Partition function of an Ising antiferromagnet on the Frucht graph

Spins σ = ±1 on sites a to l have H = −ΣJσσ′ over 18 bonds.
J = −1: ab, ag, cd, de, ef, ej, fk, gk, hl, ij, il, kl
J = −2: ah, bc, bh, ci, dj, fg
Bound ln Z at kT = 3.

Bounds are rounded outwards (lower ones down, upper ones up), and the gaps between them come from the printed numbers.

As a trial state, keep only the tree ag, ah, bc, bh, cd, ci, dj, ef, fg, il, kl. Correlations multiply along it, with t₁ = tanh(1/3) = 0.3215 and t₂ = tanh(2/3) = 0.5828, so the other bonds' J⟨σσ⟩ are: ab via h, −t₂²; de via cbhagf, t₁³t₂⁴; ej via fgahbcd, −t₁³t₂⁵; fk via gahbcil, −t₁³t₂⁵; gk via ahbcil, t₁³t₂⁴; hl via bci, −t₁t₂³; ij via cd, t₁t₂². Gibbs–Bogoliubov adds (−t₂² + t₁t₂² − t₁t₂³ + 2t₁³t₂⁴ − 2t₁³t₂⁵)/T to 12 ln 2 + 5 ln cosh(1/3) + 6 ln cosh(2/3), so ln Z ≥ 9.738. Retuning the tree's correlations gives 9.774, with bh moving most, to −0.44.

If a random tree contains each bond with probability ρ, then H is the mean of tree models with couplings J/ρ, and convexity bounds ln Z from above. With the two trees
ab, ag, bc, bh, cd, ci, de, dj, fg, il, kl
ah, bc, bh, ci, dj, ef, ej, fk, gk, hl, ij
equally likely, ln Z ≤ 12 ln 2 + 10 ln cosh(2/3) + ln cosh(4/3) ≤ 11.100. Weighting all spanning trees by Π|J| makes ρ = |J| times the effective resistance: it runs from about 0.43 on ab to about 0.79 on bc. The unrounded values give 11.117.

Any n sites can hold Σρ ≤ n − 1, and within that limit the best ρ evens out |J|/ρ. Taking the densest part each time, and then contracting it, gives ab, ah, bh, with Σ|J| = 5 for two tree bonds; then the rest, with Σ|J| = 19 for nine tree bonds. So ln Z ≤ 12 ln 2 + 2 ln cosh(5/6) + 9 ln cosh(19/27) ≤ 11.010, whatever the signs.

Splitting Z by the relative signs of some spins merges them into one, which feels the sum of their fields. Each line bounds one branch's ln Z with its own best ρ, after any constant ΣJσσ′/T among the merged spins.
a = b: field −2c − g − 4h; −1/3 + 11 ln 2 + ln cosh(4/3) + 9 ln cosh(19/27) ≤ 10.065
a = −b: field 2c − g; 1/3 + 11 ln 2 + 9 ln cosh(2/3) + ln cosh(1/3) ≤ 9.880
a = b = i: field −4c − g − 4h − j − l; −1/3 + 10 ln 2 + 2 ln cosh(4/3) + 7 ln cosh(5/7) ≤ 9.66465
a = b = −i: field −g − 4h + j + l; −1/3 + 10 ln 2 + ln cosh(4/3) + 7 ln cosh(2/3) + ln cosh(1/3) ≤ 8.81244
a = −b = i: field −g − j − l; 1/3 + 10 ln 2 + 4 ln cosh(2/3) + 3 ln cosh(5/9) + 2 ln cosh(1/3) ≤ 8.64479
a = −b = −i: field 4c − g + j + l; 1/3 + 10 ln 2 + ln cosh(4/3) + 7 ln cosh(2/3) + ln cosh(1/3) ≤ 9.47910
a = b = i = h: field −4c − g − j − 2l; −5/3 + 9 ln 2 + ln cosh(4/3) + 7 ln cosh(5/7) ≤ 6.931
a = b = i = −h: field −4c − g − j; 1 + 9 ln 2 + ln cosh(4/3) + 6 ln cosh(2/3) + ln cosh(1/3) ≤ 9.246
a = b = −i = h: field −g + j; −5/3 + 9 ln 2 + 4 ln cosh(2/3) + 2 ln cosh(1/2) + 2 ln cosh(1/3) ≤ 5.751
a = b = −i = −h: field −g + j + 2l; 1 + 9 ln 2 + 7 ln cosh(2/3) + ln cosh(1/3) ≤ 8.746
a = −b = i = h: field −g − j − 2l; 1/3 + 9 ln 2 + 7 ln cosh(2/3) + ln cosh(1/3) ≤ 8.079
a = −b = i = −h: field −g − j; 1/3 + 9 ln 2 + 4 ln cosh(2/3) + 2 ln cosh(1/2) + 2 ln cosh(1/3) ≤ 7.751
a = −b = −i = h: field 4c − g + j; 1/3 + 9 ln 2 + ln cosh(4/3) + 6 ln cosh(2/3) + ln cosh(1/3) ≤ 8.579
a = −b = −i = −h: field 4c − g + j + 2l; 1/3 + 9 ln 2 + ln cosh(4/3) + 7 ln cosh(5/7) ≤ 8.931
The table sums Z over these branches and those of further splits, giving each its own retuned tree for the lower bound. The spins are picked greedily for the upper bound, in an untimed search. Gaps are relative to ln Z − 12 ln 2, which by enumeration is 1.671.
spins merged | ln Z ≥ | ln Z ≤ | gap | time
ab | 9.812 | 10.670 | 51% | 0.1 s
abi | 9.859 | 10.627 | 46% | 0.2 s
abih | 9.886 | 10.503 | 37% | 0.4 s
abihk | 9.912 | 10.447 | 32% | 0.6 s
abihkg | 9.931 | 10.296 | 22% | 0.9 s
abihkge | 9.976 | 10.214 | 14% | 1 s
abihkged | 9.989 | 9.990 | 0.060% | 0.3 s

Of three rings of 3 bonds, all are frustrated; of one ring of 4 bonds, none is frustrated. Enumeration gives the levels −16 (×6), −14 (×26), −12 (×70), −10 (×142), … and ln Z = 9.989. Bethe's choice ρ = 1 gives 10.217, which the bounds already show to be too high. At other temperatures, without branching, ln Z is bounded as follows.
T | tree ≥ | exact | reweighted ≤
12 | 8.41 | 8.44 | 8.50
6 | 8.70 | 8.78 | 9.04
3/2 | 13.44 | 13.77 | 17.29
3/4 | 23.07 | 23.44 | 32.73